Slowest relaxation of a stirred mixture of 3 species

N particles react by
2A ⇌ A + C, k = 3 forward, 1 back
2A ⇌ B + C, k = 6 forward, 1 back
2A ⇌ 2C, k = 9 forward, 1 back
A + B ⇌ 2C, k = 18 forward, 4 back
A + C ⇌ 2B, k = 4 forward, 3 back
A + C ⇌ 2C, k = 3 forward, 1 back
at rates k·nn′/N, or k·n(n − 1)/N for like reactants. Bound the master equation's least nonzero decay rate Δ, over all compositions, as N → ∞.

All bounds are rounded outwards (lower ones down, upper ones up). The percentage width comes from the printed bounds.

Write dp/dt = −Hp/N. Detailed balance holds at A:B:C = 1:2:3, so H is similar to a sum of positive terms hᵢⱼ, one for each pair of particles. Two particles: H = [[36,0,−1,0,−1,−2], [0,18,0,0,0,−8], [−6,0,8,−6,0,−2], [0,0,−4,6,0,0], [−12,0,0,0,1,0], [−18,−18,−3,0,0,12]] on AA,AB,AC,BB,BC,CC. So a pair term has norm at most 38.294.

Upper bounds. The fractions obey a′ = −33a² − 18ab − 6ac + 3b² + 2bc + 7c², b′ = 6a² − 18ab + 8ac − 6b² − bc + 4c², c′ = 27a² + 36ab − 2ac + 3b² − bc − 11c². Near an equilibrium, linear observables are eigenfunctions up to an error of order 1/√N, so each nonzero eigenvalue x of the linearized dynamics is at least Δ. Its matrix is minus the Jacobian. For example, by composition A:B:C,
1:2:3 has [[120,0,−40], [0,45,−30], [−120,−45,70]]/6, x(6x² − 235x + 1800) = 0, so Δ ≤ 10.4452.

Lower bounds. H² sums products of pair terms that coincide (≥ 0), share one particle (T) or are disjoint (R ≥ 0). If T + tR ≥ κH for n particles and some fixed t, averaging over the n-subsets of N particles gives T + tR(n − 3)/(N − 3) ≥ κH(N − 2)/(n − 2). For large N the left side is at most H², so Δ ≥ κ/(n − 2). For n = 3, κ is the least generalized eigenvalue away from the zero mode. On the class of connected states on which H acts:
AAA,AAB,AAC,ABB,ABC,ACC,BBB,BBC,BCC,CCC: H = [[108,0,−2,0,−1,−2,0,0,0,0], [0,72,0,0,−1,−8,0,−2,−2,0], [−18,0,52,−6,0,−4,0,0,−2,−6], [0,0,−8,42,0,0,0,0,−8,0], [−36,−6,0,0,27,0,−18,0,−2,−24], [−54,−36,−12,0,0,28,0,−6,0,−6], [0,0,0,0,−4,0,18,0,0,0], [0,−12,0,0,0,−8,0,8,0,0], [0,−18,−12,−36,−3,0,0,0,14,0], [0,0,−18,0,−18,−6,0,0,0,36]], T = [[7794,6,−220,6,−98,−170,18,12,6,48], [36,3252,72,0,−55,−544,0,−38,−76,72], [−1980,108,1418,−408,90,−144,0,18,−10,−222], [72,0,−544,1104,0,24,0,0,−192,48], [−3528,−330,360,0,700,192,−558,0,−42,−792], [−4590,−2448,−432,54,144,782,0,−60,84,−228], [144,0,0,0,−124,0,216,0,0,96], [432,−228,72,0,0,−80,0,50,0,24], [324,−684,−60,−864,−63,168,0,0,194,72], [1296,324,−666,108,−594,−228,324,18,36,882]], κ = −1.920
That proves nothing.

Lower bounds on Δ as n grows. Knabe's version uses only the n-particle gap ε and the pair term's norm, and the other columns are κ/(n − 2):
n | largest matrix | gap ε of H ≥ | Knabe (ε − 38.294)/(n − 2) | t = 0 | t = 1 | t = 100 | seconds
3 | 10 | 5.237 | none | fails (≈ −1.9) | fails (≈ −1.9) | fails (≈ −1.9) | 0.02
4 | 15 | 11.98 | none | 0.873 | 2.70 | 10.23 | 0.03
5 | 21 | 21.05 | none | 2.04 | 4.90 | 10.373 | 0.04
7 | 36 | 46.03 | 1.5472 | 3.06 | 7.97 | 10.411 | 0.04
10 | 66 | 91.31 | 6.627 | 3.63 | 9.51 | 10.426 | 0.05
15 | 136 | 143.6 | 8.10 | 3.96 | 9.87 | 10.434 | 0.09
25 | 351 | 248.2 | 9.12 | 4.20 | 10.11 | 10.4392 | 0.6

So 10.4392 ≤ Δ ≤ 10.4452, a width of 0.057% of the upper bound. A worst state (uncertified) at n = 25, t = 100 has mean composition 17:35:48%, against 17:33:50% for the best equilibrium above.